Stark shift of acetic formic anhydride at 3 kV/cm

Treat acetic formic anhydride (SMILES CC(=O)OC=O), with the dihedrals O–C–O–C near 20° and O–C–O–C near 30°, as a rigid rotor with principal axes a, b and c, ignoring nuclear spin and any torsion or inversion (whose tunnelling can average away a component of a real dipole). Its calculated dipole (B3LYP/def2-SVPD) is 1.93 D along the a axis, 3.43 D along the b axis and 0.34 D along the c axis. With no angular momentum about the field, a state is a function of the field's direction n = (x, y, z) in the frame (a, b, c). In GHz, with its rounded rotational constants, a coupling of 0.5034 per D·kV/cm and L = −i n×∇ on the unit sphere,

H = 8.2 L_x² + 2.65 L_y² + 2.16 L_z² − 2.91x − 5.18y − 0.51z.

Bound its lowest eigenvalue E, and how well 3 kV/cm orients the dipole. All claims are about this model, not about experiment.

Bounds, including derived ones and any figure marked "at least", are rounded outwards (lower ones down, upper ones up), and the field term's minimum is rounded down. Gaps and percentages come from the printed bounds.

The field term alone gives E ≥ −5.96328. To use the kinetic energy, take Barta's bound E ≥ min Hψ/ψ with ψ = exp(k·n). The linear part of this local energy is (4.81k_x − 2.91)x + (10.36k_y − 5.18)y + (10.85k_z − 0.51)z, and the rest is −8.2(n×k)_x² − 2.65(n×k)_y² − 2.16(n×k)_z². Cancelling the linear part, with k ≈ (0.605, 0.5, 0.047), proves E ≥ −3.04. The better choice k = (0.4, 0.38, 0.036) has

Hψ/ψ ≈ −0.986x − 1.2432y − 0.1194z − 0.3153x² + 0.6566xy + 0.0763xz − 0.3562y² + 0.2244yz − 1.6081z².

Add 1.621(x² + y² + z² − 1), which is zero, and complete the squares:

1.306(x + 0.2515y + 0.02923z − 0.3776)² + 1.182(y + 0.08677z − 0.4209)² + 0.002904(z − 0.7273)² − 2.0182.

Done in exact fractions, this gives E ≥ −2.019.

From above, k = (0.5, 0.46, 0.04) has |⟨n⟩| = coth 2|k| − 1/(2|k|) = 0.406027, with |k| = 0.680588, and energy (0.406027/0.680588)(2.405·0.5² + 5.18·0.46² + 5.425·0.04² − 2.91·0.5 − 5.18·0.46 − 0.51·0.04). Hence E ≤ −1.283.

For a convergent ladder, keep the spherical harmonics up to J, and within the rest replace the field term by its minimum, about −5.96328. That lowers H and leaves only shell J + 1 coupled; higher shells lie above 2.16(J + 2)(J + 3) − 5.96328. At J = 0 the coupled levels solve E = −2.91²/[3(−1.153 − E)] − 5.18²/[3(4.397 − E)] − 0.51²/[3(4.887 − E)], and the bound is the least of all these.

J | lower | Ritz (upper) | gap/|E| | time
0 | −2.9 | 0 | 224% | 9 ms
1 | −1.315 | −1.244 | 5.5% | 7 ms
2 | −1.29578 | −1.29517 | 0.047% | 9 ms
3 | −1.2956801 | −1.2956779 | 0.00017% | 8 ms
4 | −1.2956799 | −1.2956798 | 7.7×10⁻⁶% | 9 ms

So the exponentials miss E by 56% from below and 0.98% from above, and the ladder passes them at J = 1 and J = 2. Second-order perturbation theory, −(2.91²/4.81 + 5.18²/10.36 + 0.51²/10.85)/3 = −1.458, is too low by at least 0.16. Harmonic libration about the field, with quanta 5.081 and 9.057, gives half their sum less 5.96328, or 1.106, too high by at least 2.4. Taken alone, the dipole along a gives [−0.54273, −0.54272], the dipole along b gives [−0.81970, −0.81969] and the dipole along c gives [−0.0079868, −0.0079867]; their sum is too low by at least 0.074.

E is concave in the field, and its slope against the relative field is −√(2.91² + 5.18² + 0.51²)⟨cos⟩, for the angle between dipole and field. At 2.97 and 3.03 kV/cm it is at least −1.27236 and −1.31917, against at most −1.29567 midway. So (−1.27236 + 1.29567)/0.01 ≤ √(2.91² + 5.18² + 0.51²)⟨cos⟩ ≤ (−1.29567 + 1.31917)/0.01, and for acetic formic anhydride ⟨cos⟩ lies in [0.3908, 0.3941]. The last Ritz state has ⟨n⟩ = (0.306, 0.278, 0.026), uncertified, for a dipole along (0.488, 0.869, 0.086). The next eigenvalue of this H, 4.81 above E without a field, lies in [4.640214, 4.640215] by the last row's matrices, which is 5.93589 to 5.93590 above it.

Gaps and ratios use the printed bounds unless stated. Intermediate decimals and uncertified values are each rounded from full precision. The comparisons with E use the table's best bounds, which are tighter than the worked exponentials'.